Two qubits with XY exchange, and two modes with transverse and bond coupling

With Pauli matrices X, Y, Z and untruncated oscillators a and b, in units of a's quantum,
H = Z₁ + Z₂ + X₁X₂ + Y₁Y₂ + a†a + 0.5b†b + 0.5X₁(a + a†) + 0.2(X₁X₂ + Y₁Y₂)(b + b†).
Bound the ground energy E from below, by sums of squares and by constraints on the ground state's moments.

Bounds are rounded outwards (lower ones down, upper ones up). Gaps and percentages come from the printed numbers, unless stated otherwise.

H is real and commutes with Z₁Z₂(−1)^(a†a). A Ritz state with up to 10 quanta gives E ≤ −2.43016633, which is S ≈ 0.430 below the uncoupled level at −2.000. Dropping the squares A†A with A = 0.5X₁ + a and 0.5A†A with A = 0.4(X₁X₂ + Y₁Y₂) + b leaves −0.41 + Z₁ + Z₂ + X₁X₂ + Y₁Y₂ + 0.16Z₁Z₂, so E ≥ −2.5700, a gap of 0.33 S.

Any other squares A†A may be dropped too, if what remains acts on the qubits alone. Letting A combine a, a†, b, b† and qubit operators of the same symmetry gives −2.4511, closing 85% of that gap. Further terms in A, the best pair first, with the runners-up in brackets:
iY₁Z₂b and iY₁Z₂b†: −2.4379, 94% closed (in their place, the pair with iY₁Z₂a would reach about −2.4379 and that with iZ₁Y₂a −2.4387).
Z₁Z₂a and Z₁Z₂a†: −2.4335, 98% closed (in their place, the pair with Z₁a would reach about −2.4340 and that with Y₁Y₂a −2.4343).
iY₂b and iY₂b†: −2.4312, 99% closed (in their place, the pair with iY₁X₂a would reach about −2.4313 and that with iY₁b −2.4314).
X₁Z₂b and X₁Z₂b†: −2.43073, 99.6% closed (in their place, the pair with X₁b would reach about −2.43079 and that with X₂b −2.43082).

Pruned and rounded, such a certificate is H = R + Σ Qᵢⱼvᵢ†vⱼ, with Q positive semidefinite and given by its lower triangle:
v = (X₁, iY₁, X₂, Z₁X₂, iZ₁Y₂, a, a†, iY₁Z₂b, iY₁Z₂b†),
Q = [0.654; −0.43, 0.436; 0.02, −0.004, 0.083; −0.387, 0.436, −0.006, 0.457; 0.544, −0.42, 0.088, −0.424, 0.599; 0.391, −0.067, 0.022, 0.068, 0.089, 0.962; 0.109, −0.067, −0.022, −0.068, 0.089, 0, 0.038; 0.019, 0.002, 0.201, −0.01, 0.202, 0, −0.055, 0.496; −0.019, −0.002, −0.001, −0.01, −0.002, −0.055, 0, 0, 0.004].
Expanding reproduces H's terms with oscillators, for example:
X₁a: 0.391 + 0.109 = 0.5
X₁X₂b: 0.202 − 0.002 = 0.2
Y₁Y₂b: 0.201 − 0.001 = 0.2
a†a: 0.962 + 0.038 = 1
b†b: 0.496 + 0.004 = 0.5
iY₁a: 0.067 − 0.067 = 0
X₂a: 0.022 − 0.022 = 0
Z₂b: 0.002 − 0.002 = 0
Z₁X₂a: 0.068 − 0.068 = 0
iZ₁Y₂a: −0.089 + 0.089 = 0
What remains is R = −2.271 + 0.152(Z₁ + Z₂) + 0.088(X₁X₂ − Y₁Y₂) + 0.176Z₁Z₂, whose lowest eigenvalue gives E ≥ −2.447. This short version closes 88% of the first gap.

Allowing every A that is linear in the oscillators is the same as minimizing ⟨H⟩ over moments of degree 2 with all ⟨A†A⟩ ≥ 0, and gives −2.43041. An eigenstate also has ⟨[H, O]⟩ = 0, which that optimum violates. Of the most violated cases, these four gain most, with shares from unrounded bounds:
[H, Z₁Z₂b] = 0.2(X₁X₂ + Y₁Y₂) − 0.5Z₁Z₂b − i(Y₁Z₂ab + Y₁Z₂a†b) has the mean 0.0026. Imposed alone, it closes 3.0% of what is left.
[H, X₁X₂b] = −0.2 + 0.2Z₁Z₂ − 0.5X₁X₂b + 2i(X₁Y₂b + Y₁X₂b) has the mean 0.0013. Imposed alone, it closes under 1% of what is left.
[H, X₁X₂b²] = −0.4b + 0.4Z₁Z₂b − X₁X₂b² + 2i(X₁Y₂b² + Y₁X₂b²) has the mean −0.0030. Imposed alone, it closes under 1% of what is left.
[H, Z₂b] = −0.2i(X₁Y₂ − Y₁X₂) − 0.5Z₂b − 2i(X₁Y₂b − Y₁X₂b) − 0.4i(X₁Y₂b² + X₁Y₂b†b − Y₁X₂b² − Y₁X₂b†b) has the mean −0.0030. Imposed alone, it closes under 1% of what is left.
A ground state has ⟨O†[H, O]⟩ ≥ 0 as well, since O cannot lower its energy. The cases that limit the fourth moments are
O = a²: ⟨X₁a†²a + 2a†²a²⟩ ≤ 0.
O = ab: ⟨0.5X₁a†b†b + 0.2(X₁X₂a†b†a + Y₁Y₂a†b†a) + 1.5a†b†ab⟩ ≤ 0.
O = b²: ⟨0.4(X₁X₂b†²b + Y₁Y₂b†²b) + b†²b²⟩ ≤ 0.

In the table O runs over the products whose commutator fits the degree, and ⟨Oᵢ†[H, Oⱼ]⟩ is a positive matrix.
constraints | moments | lower bound | gap/S | time
degree 2: squares | 65 | −2.43041 | 5.7e-4 | 20 ms
and [H, O] | 65 | −2.43028 | 2.6e-4 | 30 ms
and O†[H, O] | 65 | −2.43028 | 2.6e-4 | 50 ms
degree 4: squares alone | 291 | −2.43041 | 5.7e-4 | 0.3 s
and O†[H, O] for O = a², ab, b² | 291 | −2.4301742 | 1.8e-5 | 0.2 s
and [H, O] | 291 | −2.4301702 | 9.0e-6 | 0.3 s
and O†[H, O] | 291 | −2.43016635* | 4.7e-8 | 0.9 s
*Proved, but the solver was too inaccurate to tell whether these constraints give more.
Squares of degree 4 alone gain nothing, as their quartic terms cannot cancel. The solver's residuals are bounded with the ground state's ‖aᵏψ‖ ≤ 0.5ᵏ and ‖bᵏψ‖ ≤ 0.8ᵏ, which follow from taking those powers for O. Maximizing ⟨H⟩ under the last row's constraints gives E ≤ −2.4301663 with no trial state.

With ⟨H⟩ held below the Ritz bound, the sixth row encloses these moments of the equal mixture of ground states:
moment | first row's optimum (uncertified) | proved
⟨Z₁⟩ | −0.030 | [−0.0294, −0.0293]
⟨Z₂⟩ | −0.081 | [−0.0806, −0.0804]
⟨X₁X₂⟩ | −0.967 | [−0.9673, −0.9672]
⟨Y₁Y₂⟩ | −0.904 | [−0.9045, −0.9044]
⟨X₁a⟩ | −0.238 | [−0.2371, −0.2369]
⟨X₁X₂b⟩ | −0.732 | [−0.7323, −0.7322]
⟨Y₁Y₂b⟩ | −0.693 | [−0.6929, −0.6928]
⟨a²⟩ | 0.119 | [0.1184, 0.1186]
⟨a†a⟩ | 0.077 | [0.0768, 0.0769]